Weighted clusters for a compass–Γ-type model on the trellis lattice, K = (1, 1, 1), Γ = −0.3

Spins 1/2 with Pauli matrices σ = (X, Y, Z) sit on the infinite trellis lattice (3³.4²). Its 2D cell has two sites (A1, A2), and A1(1,0) is A1 shifted by (1,0) cells. Each cell's five bonds form three symmetry classes:
class 1, K₁ = 1: x-bond A1–A1(1,0); y-bond A2–A2(1,0) (making chains)
class 2, K₂ = 1: x-bond A1–A2(1,0); y-bond A1–A2 (making chains)
class 3, K₃ = 1: z-bond A1–A2(0,1) (making dimers)
H = Σ K σᵞᵢσᵞⱼ + Γ Σ (σᵅᵢσᵝⱼ + σᵝᵢσᵅⱼ) counts each bond once, with Γ = −0.3. Here γ is the bond's own axis, and α and β are the other two. Bound the ground-state energy per site, e.

Bounds are rounded outwards (lower ones down, upper ones up). Unless stated otherwise, gaps and percentages come from the printed numbers.

Let k₁, k₂, k₃ be the means of ⟨σᵞσᵞ⟩ over each class and g₁, g₂, g₃ those of ⟨σᵅσᵝ + σᵝσᵅ⟩ over each class. Then e = k₁ + k₂ + 0.5 k₃ − 0.3 g₁ − 0.3 g₂ − 0.15 g₃. A symmetry that permutes the bonds' axes permutes X, Y and Z with them, by a rotation that includes time reversal if the permutation is odd. One bond is diagonal in Bell states, with levels −1, −1, 1.6, 0.4. Term by term, e ≥ −(5/2) × 1 = −2.5000.

Any state bounds e from above. These repeat a unit along the given cell vectors, perhaps with commuting or disjoint gates on top, so that interval arithmetic can evaluate them on the infinite lattice.
optimized unit | repeated by | e ≤
eight unentangled spins | (2,0) (1,−2) | −1.3592
eight spins with 20 commuting gates exp(−iθSᶻSᶻ), one a bond, in local axes | (2,0) (1,−2) | −1.4060
one 16-site cluster | (4,0) (1,−2) | −1.3933
one 16-site cluster joined by three 4-site gates | (4,0) (1,−2) | −1.4041

For Anderson's cluster bound, spread one cell's total couplings, 2 for k₁, 2 for k₂, 1 for k₃, −0.6 for g₁, −0.6 for g₂ and −0.3 for g₃, over the matching terms in a cluster, to make an operator W. Averaged over its symmetry copies, ⟨W⟩ = 2e in the ground state, so e ≥ λ/2 for its lowest eigenvalue λ. The weights can be tuned, and other terms added with weights that cancel over equivalent places, since neither changes that average. These are four of 28 clusters tried with tuned weights, each the best trade-off of bound and simplicity in its size range, except III, picked as a weaker contrast:
I, A1 with four of its five neighbours and one further site: A1, A2, A2(1,0), A1(−1,0), A2(0,1), A2(−1,0)
II, A1 with its five neighbours and two further sites: A1, A2, A2(1,0), A1(−1,0), A1(1,0), A2(0,1), A2(−1,1), A2(−1,0)
III, a square with four of its ten neighbours: A1, A1(1,0), A2(1,1), A2(0,1), A1(0,1), A2(1,0), A2, A1(−1,1)
IV, A1 with its five neighbours and four further sites: A1, A2, A2(1,0), A1(−1,0), A1(1,0), A2(0,1), A2(−1,1), A2(1,1), A2(−1,0), A2(2,0)

The table has certified lower bounds on e, with the number of free weights in brackets. The gap is from a row's best bound to the best trial state's energy, relative to that energy's magnitude, 1.4060.
cluster | sites | bonds by class | equal weights | tuned weights | added pair terms | gap | seconds
I | 6 | 3+4+1 | −1.6470 | −1.5391 (10) | −1.5080 (62) | 7.3% | 1
II | 8 | 5+5+2 | −1.5668 | −1.4804 (18) | −1.4410 (156) | 2.5% | 17
III | 8 | 4+6+2 | −1.5855 | −1.5271 (8) | −1.4908 (52) | 6.0% | 5
IV | 10 | 7+6+3 | −1.5497 | −1.4628 (26) | not run | 4.0% | 7
On II, tuned weights close 54% of the gap from −1.5668 and added pair terms 25%.

Number the sites of III from 1 to 8. Each row's terms share its weight evenly.
for | terms | equal weight | mean in a ground state of that W | tuned weight
k₁ | 1–2, 3–4 | 1 | −0.513 | 1.56
k₁ | 5–8, 6–7 | 1 | −0.934 | 0.44
k₂ | 1–6, 4–5 | 2/3 | −0.304 | 0.6
k₂ | 1–7, 4–8 | 2/3 | −0.729 | 0.55
k₂ | 2–6, 3–5 | 2/3 | −0.714 | 0.85
k₃ | 1–4 | 0.5 | −0.356 | 0.49
k₃ | 2–3 | 0.5 | −0.395 | 0.51
g₁ | 1–2, 3–4 | −0.3 | 0.035 | −0.33
g₁ | 5–8, 6–7 | −0.3 | −0.001 | −0.27
g₂ | 1–6, 4–5 | −0.2 | 0.067 | −0.27
g₂ | 1–7, 4–8 | −0.2 | 0.068 | −0.21
g₂ | 2–6, 3–5 | −0.2 | 0.053 | −0.12
g₃ | 1–4 | −0.15 | 0.458 | −0.1
g₃ | 2–3 | −0.15 | 0.446 | −0.2
Equal weights let k₂ be −0.729 on 1–7 but −0.304 on the equivalent 1–6. Tuning gives these two terms the weights 0.28 and 0.30, and both means become −0.526 in a mixture of the tuned W's lowest states. With these rounded weights, interval Cholesky factorization proves W ≥ −3.0546, so e ≥ −1.5273. The table's −1.5271 comes from a separate certificate, with the weights tuned to seven decimals.

That optimum still tells apart operators that the lattice makes equivalent. Added terms equalize the sets (a), (b) and (c) in turn, each the best of up to four tried, using five of the 44 further free weights.
set | added terms | mean just before its turn | weight
(a) | X₄X₅, Y₁Y₆ | 0.456 | −0.35
(a) | X₁X₇, Y₄Y₈ | −0.477 | −0.1
(a) | X₂X₆, Y₃Y₅ | 0.573 | 0.45
(b) | X₁Z₂, Z₃Y₄ | −0.061 | 0.1
(b) | Z₅X₈, Z₆Y₇ | −0.224 | −0.1
(c) | X₁Z₆, Y₄Z₅ | 0.008 | 0.03
(c) | Z₄X₈, Z₁Y₇ | −0.018 | −0.12
(c) | Z₃X₅, Z₂Y₆ | 0.061 | 0.09
The 14 earlier weights are now 2.01, −0.01, 0.66, 0.72, 0.62, 0.71, 0.29, −0.43, −0.17, −0.36, −0.12, −0.12, −0.3, 0. With this rounding, W ≥ −2.9987, so e ≥ −1.4994, a gain of 0.0279. With unrounded weights, the three steps bring 79%, 14% and 7% of the gain. The table's −1.4908 comes from a separate certificate, with all 52 free weights tuned to seven decimals.

The best lower bound is the table's entry for II with added pair terms, whose certificate isn't printed. So −1.4410 ≤ e ≤ −1.4060, which is 0.0468 to 0.0818 below the unentangled state's −1.3592. Diagonalizing 16 sites with periods (4,0) (1,−2) gives an uncertified −1.4154.
uncertified mean | optimum of cluster II | best trial state | difference × coefficient in e
k₁ | −0.7410 | −0.8020 | −0.0610
k₂ | −0.4706 | −0.3996 | 0.0710
k₃ | −0.2135 | −0.1397 | 0.0369
g₁ | 0.0275 | 0.0043 | 0.0070
g₂ | 0.0339 | 0.0267 | 0.0022
g₃ | 0.6943 | 0.8350 | −0.0211
The last column adds up to 0.0350, which is cluster II's gap.

Retuning cluster II, without added terms, at other values of Γ gives these bounds, beside some of its uncertified means:
Γ | e ≥ | g₁ | g₂ | g₃
−0.9 | −1.8423 | 0.12 | 0.41 | 0.74
−0.7 | −1.6879 | 0.05 | 0.24 | 0.71
−0.5 | −1.5731 | 0.05 | 0.13 | 0.67
−0.1 | −1.4108 | 0.03 | 0.02 | 0.44
0.1 | −1.4110 | −0.04 | −0.01 | −0.44
0.5 | −1.5734 | −0.07 | −0.11 | −0.67
Used as a trial state at another Γ, the original ground state has energy e + (g₁ + g₂ + 0.5 g₃)(Γ + 0.3), which can't be below that row's bound. Since e ≤ −1.4060, Γ = 0.1 gives g₁ + g₂ + 0.5 g₃ ≥ (−1.4110 + 1.4060)/0.4 ≥ −0.013 and Γ = −0.7 gives g₁ + g₂ + 0.5 g₃ ≤ (−1.6879 + 1.4060)/(−0.4) ≤ 0.705.